Quantum bond vibrations in a C₁₈H₁₂ skeleton with one four-membered ring, one five-membered ring and two six-membered rings

In a Su–Schrieffer–Heeger model without Coulomb terms, 18 π electrons in all, each of spin ½, move on 18 carbon atoms, bonded along 1–2–3–4–5–6–7–2, 3–14–15–16–17–18–14, 5–11–10–9–8–6, 8–13–12–9. The one-electron matrix h has −t on each of the 21 bonds, and each t is the coordinate of its own untruncated oscillator, with the potential (t − 1)²/κ and the quantum ω. In units of an unstrained bond's hopping, κ = 0.8 and ω = 0.2. Enclose the ground energy E, counted from the free oscillators' zero-point energy.

Bounds are rounded outwards (lower ones down, upper ones up), and both terms of a bond's energy are rounded so as to lower it. The tables' gaps come from the printed numbers.

At t = 1, det(x + h) = x(x² + x − 1)(x¹⁵ − x¹⁴ − 19x¹³ + 18x¹² + 140x¹¹ − 124x¹⁰ − 510x⁹ + 416x⁸ + 969x⁷ − 715x⁶ − 920x⁵ + 597x⁴ + 365x³ − 196x² − 28x + 8). The occupied Hückel levels are −2.513, −2.249, −1.897, −1.551, −1.271, −1.029, −0.618, −0.585, −0.165, which before rounding give −23.755. A Lewis structure that doubles 1–2, 3–14, 4–5, 6–7, 8–13, 9–12, 10–11, 15–16, 17–18, at t = 1.8, gives E ≤ −9·2.8 = −25.2.

At any geometry the electrons' energy is at least −tr|X|, with X = h − μ, and tr|X| ≤ tr(A + XA⁻¹X)/2 for every matrix A > 0. That is quadratic in the t's, so H lies above a set of softened harmonic oscillators. For μ = 0 and a diagonal A, each atom adds −A/2. A bond gains −ct², with c the mean of 1/A on its two atoms, and its ground energy is −c/(1 − κc) + (ω/2)(√(1 − κc) − 1).
A = 2.3, as in McClelland's bound, gives E ≥ −18·1.15 − 21(0.6667 + 0.0193) = −35.106. Better, take A = 1.7 on the one atom with one bond, 2.2 on the ten atoms with two bonds and 2.6 on the seven atoms with three bonds:
one bond of type 1–3: c = 215/442, 1 − κc = 135/221, energy −0.7963 − 0.0219
five bonds of type 2–2: c = 5/11, 1 − κc = 7/11, energy −0.7143 − 0.0203
ten bonds of type 2–3: c = 60/143, 1 − κc = 95/143, energy −0.6316 − 0.0185
five bonds of type 3–3: c = 5/13, 1 − κc = 9/13, energy −0.5556 − 0.0168
So E ≥ −(1·1.7 + 10·2.2 + 7·2.6)/2 − 1·0.8182 − 5·0.7346 − 10·0.6501 − 5·0.5724 = −34.8042.

From above, relaxing the bonds to t = 1 + κp, with p the bond order, moves the levels to −3.58, −3.23, −2.77, −2.28, −1.84, −1.57, −0.98, −0.98, −0.50, at an elastic cost of 5.921. From the unrounded levels, that determinant gives E ≤ −29.565, and mixing in states with one phonon and one electron–hole pair gives E ≤ −29.716 (30 ms). The unrounded levels' HOMO–LUMO gap goes from 0.165 to 0.524. The tables give upper minus lower bound relative to the upper bound's gain over Hückel, here 5.961. The choice A = |X|, with μ at the Fermi level, makes the inequality exact at one geometry. At the relaxed one its diagonal is 1.27, 2.39, 2.21, 1.88, 2.27, 2.32, 1.72, 2.00, 2.11, 2.00, 1.91, 1.79, 1.84, 2.18, 1.88, 1.92, 1.92, 1.88. The first two rows are worked above, and the last bound is a separate certificate with a full matrix A.
A | E ≥ | gap
a number | −35.106 | 90%
by number of bonds | −34.8042 | 85%
|X| with every t ≈ 1.45 | no bound: the oscillators are unstable | undefined
|X| at the relaxed geometry | no bound: the oscillators are unstable | undefined
optimized (40 ms) | −30.466 | 13%

The optimized A leaves frequencies of 0.18 to 0.84 times ω. Against the determinant it loses 0.901, 17% of that in the potential's minimum and 83% in zero-point energy, while the phonon admixture gains 0.151. Uncertified:
bonds | Hückel p | relaxed t | mean t in the lower bound
1–2 | 0.71 | 1.59 | 1.59
2–3 | 0.41 | 1.30 | 1.30
2–7 | 0.53 | 1.41 | 1.39
3–4 | 0.71 | 1.59 | 1.54
3–14 | 0.43 | 1.33 | 1.35
4–5 | 0.53 | 1.41 | 1.43
5–6 | 0.43 | 1.35 | 1.34
5–11 | 0.64 | 1.50 | 1.46
6–7 | 0.61 | 1.50 | 1.50
6–8 | 0.56 | 1.44 | 1.43
8–9 | 0.49 | 1.53 | 1.39
8–13 | 0.34 | 1.12 | 1.25
9–10 | 0.70 | 1.52 | 1.51
9–12 | 0.29 | 1.08 | 1.21
10–11 | 0.60 | 1.52 | 1.51
12–13 | 0.77 | 1.76 | 1.63
14–15, 14–18 | 0.58 | 1.46 | 1.43
15–16, 17–18 | 0.68 | 1.56 | 1.56
16–17 | 0.62 | 1.48 | 1.45

one change | range of relaxed t | E ≥, relaxed A | E ≥, optimized A | E ≤ | gap
ω = 0.03 | as above | unstable | −29.785 | −29.590 | 3.3%
ω = 0.3 | as above | unstable | −30.829 | −29.780 | 17%
ω = 0.5 | as above | unstable | −31.500 | −29.892 | 26%
ω = 1 | as above | unstable | −32.993 | −30.113 | 45%
κ = 0.1 | 1.02 to 1.08 | −24.668 | −24.642 | −24.493 | 20%
κ = 0.2 | 1.04 to 1.17 | −25.566 | −25.496 | −25.233 | 18%
κ = 0.3 | 1.05 to 1.27 | unstable | −26.337 | −25.975 | 16%
κ = 1.2 | 1.08 to 2.17 | unstable | −33.757 | −32.736 | 11%
κ = 1.5 | 1.05 to 2.48 | unstable | −36.238 | −35.019 | 11%